Building a superpotential for the Debye-screened Cornell potential for strangeonium, one function at a time

In the continuum in three dimensions, H = −2∇² + V(r), in GeV and GeV⁻¹, for two quarks of mass 0.5, with V(r) = −0.5e^(−0.1r)/r + 2(1 − e^(−0.1r)). Bound the lowest level E with ℓ = 0 and with ℓ = 1 by factorizing H. Errors are relative to the binding energy below V(∞) = 2.

Bounds are rounded outwards (lower ones down, upper ones up). Errors come from the printed numbers, unless stated otherwise; those marked "under" are worst cases, rounded up.

For ℓ = 0 and any φ(r), let A = d/dr − 1/r + φ. On reduced radial functions H = 2A†A + L, where L = V + 2(φ′ + 2φ/r − φ²), so E ≥ inf L (Barta), as A†A ≥ 0. If the solution of Au = 0 has a finite norm and energy, it gives the upper bound ⟨L⟩. Maximizing inf L is a convex problem. Of 27 candidate terms, each step adds the one that does best and can be rounded and proved in interval arithmetic, with near ties going to the shorter formula. A few of the others, picked by rank, are compared with it, using unrounded and uncertified optima. The tables give each step's bounds, L at a few radii, and the time to round and prove the lower bound. Errors are measured from the middle of the node count's interval.

1. Alone, a constant leaves an error of 11%. Using 1/(10 + r) instead would make it 1.5 times as large, and using e^(−0.1r) instead would make it 1.6 times as large. With φ = 0.4, L = 1.6/r + 1.68 − 0.5e^(−0.1r)/r − 2e^(−0.1r) ≥ 0.6, tightest at r ≈ 2.7. Here u = r exp(−0.4r).
2. Adding e^(−0.2r) removes 98% of the error. That gain would be 96% as large with r e^(−0.1r), 93% with r e^(−0.01r²) and under 1% with 1/r. With φ = 0.678 − 0.5466e^(−0.2r), L = 2.712/r + 1.080632 − 0.5e^(−0.1r)/r − 2e^(−0.1r) − 2.1864e^(−0.2r)/r + 1.7010192e^(−0.2r) − 0.59754312e^(−0.4r) ≥ 0.7322, tightest at r ≈ 1.2 and 4.1. Here u = r exp(−0.678r − 2.733e^(−0.2r)).
3. Adding r/√(25 + r²) removes 58% of the error. That gain would be 59% as large with r e^(−0.04r²), 43% with e^(−0.1r) and under 1% with 1/r. With φ = 0.84 − 0.711e^(−0.2r) − 0.138r/√(25 + r²), L = 3.36/r + 0.5888 − 0.5e^(−0.1r)/r − 2e^(−0.1r) − 2.844e^(−0.2r)/r + 2.67336e^(−0.2r) − 0.828/√(25 + r²) + 0.46368r/√(25 + r²) − 1.011042e^(−0.4r) − 0.392472r e^(−0.2r)/√(25 + r²) − 0.038088r²/(25 + r²) + 0.276r²/(25 + r²)^(3/2) ≥ 0.73358, tightest at r ≈ 1.8 and 5.3.
4. Adding r e^(−0.01r²) removes 95% of the error. That gain would be 75% as large with r/(100 + r²). With φ = 0.878 − 0.75236e^(−0.2r) − 0.1218r/√(25 + r²) − 0.008616r e^(−0.01r²), φ′ = 0.150472e^(−0.2r) − 3.045/(25 + r²)^(3/2) + 0.00017232(r² − 50)e^(−0.01r²) and L ≥ 0.734507, tightest at r ≈ 0.68, 2.8 and 5.8.
5. Adding r e^(−r²) removes 62% of the error. That gain would be 50% as large with r/√(4 + r²). With φ = 0.8775 − 0.752005e^(−0.2r) − 0.1201r/√(25 + r²) − 0.0088302r e^(−0.01r²) + 0.00022r e^(−r²), φ′ = 0.150401e^(−0.2r) − 3.0025/(25 + r²)^(3/2) + 0.000176604(r² − 50)e^(−0.01r²) + 0.00022(1 − 2r²)e^(−r²) and L ≥ 0.73454, tightest at r ≈ 1.1, 3.0 and 5.7.

A validated node count gives 0.73456055 < E < 0.73456057.
step | lower | error | upper | error | L(0.5) | L(1.8) | L(3.2) | L(5.2) | L(9) | time
1 | 0.6 | 11% | 0.758 | 1.9% | 2.03 | 0.67 | 0.61 | 0.74 | 1.02 | 4 ms
2 | 0.7322 | 0.19% | 0.734613 | 0.0041% | 0.7442 | 0.7332 | 0.7329 | 0.7339 | 0.7709 | 20 ms
3 | 0.73358 | 0.077% | 0.7345670 | 0.00051% | 0.7458 | 0.73368 | 0.73430 | 0.73359 | 0.7480 | 50 ms
4 | 0.734507 | 0.0042% | 0.734560568 | under 2×10⁻⁶% | 0.734682 | 0.734621 | 0.734515 | 0.734520 | 0.734766 | 0.1 s
5 | 0.73454 | 0.0016% | 0.734560563 | under 2×10⁻⁶% | 0.734746 | 0.734571 | 0.734543 | 0.734545 | 0.734563 | 0.1 s

Refitting without one term multiplies the final unrounded error by 490 (a constant), 400 (e^(−0.2r)), 73 (r/√(25 + r²)), 34 (r e^(−0.01r²)) and 2.6 (r e^(−r²)). At step 5 the dual optimum (uncertified), the lowest-energy distribution that these terms can't rule out, puts probabilities 0.178, 0.553, 0.255 and 0.014 at r ≈ 1.11, 3.00, 5.72 and 9.89. Its ⟨r⟩ ≈ 3.45 and ⟨V⟩ ≈ 0.411 compare with the true 3.45 and 0.411.

For ℓ = 1, L = V + 2(φ′ + 4φ/r − φ²).

1. Alone, a constant leaves an error of 9.8%. Using 1/(20 + r) instead would make it 1.4 times as large, and using e^(−0.05r) instead would make it 1.5 times as large. With φ = 0.4, L = 3.2/r + 1.68 − 0.5e^(−0.1r)/r − 2e^(−0.1r) ≥ 1.044, tightest at r ≈ 4.7. Here u = r² exp(−0.4r).
2. Adding r e^(−0.05r) removes 94% of the error. That gain would be 99% as large with e^(−0.2r). With φ = 0.14 + 0.0672r e^(−0.05r), L = 1.12/r + 1.9608 + 0.672e^(−0.05r) − 0.044352r e^(−0.05r) − 0.5e^(−0.1r)/r − 2e^(−0.1r) − 0.00903168r²e^(−0.1r) ≥ 1.124, tightest at r ≈ 4.3 and 12. Here u = r² exp(−0.14r + 26.88e^(−0.05r) + 1.344r e^(−0.05r)).
3. Adding r/(25 + r²) removes 95% of the error. That gain would be 98% as large with 1/(5 + r). With φ = 0.082 + 0.07083r e^(−0.05r) + 0.3947r/(25 + r²), L = 0.656/r + 1.986552 + 0.7083e^(−0.05r) − 0.03031524r e^(−0.05r) − 0.5e^(−0.1r)/r − 2e^(−0.1r) − 0.0100337778r²e^(−0.1r) + 3.947/(25 + r²) − 0.1294616r/(25 + r²) − 0.111826404r²e^(−0.05r)/(25 + r²) − 1.89037618r²/(25 + r²)² ≥ 1.12901, tightest at r ≈ 2.7, 4.9 and 8.3.

A validated node count gives 1.12924609 < E < 1.12924610.
step | lower | error | upper | error | L(2) | L(3.5) | L(5.5) | L(7.8) | L(10) | time
1 | 1.044 | 9.8% | 1.148 | 2.2% | 1.438 | 1.084 | 1.055 | 1.144 | 1.246 | 4 ms
2 | 1.124 | 0.60% | 1.12940 | 0.018% | 1.1769 | 1.1266 | 1.1256 | 1.1271 | 1.1250 | 20 ms
3 | 1.12901 | 0.027% | 1.1292479 | 0.00021% | 1.12981 | 1.12907 | 1.12903 | 1.12903 | 1.12947 | 40 ms

At step 3 the dual optimum (uncertified), the lowest-energy distribution that these terms can't rule out, puts probabilities 0.18, 0.49 and 0.33 at r ≈ 2.59, 5.11 and 8.19. Its ⟨r⟩ ≈ 5.67 and ⟨V⟩ ≈ 0.779 compare with the true 5.68 and 0.778.

These factorizations alone put the excitation energy between 0.39444 and 0.39471.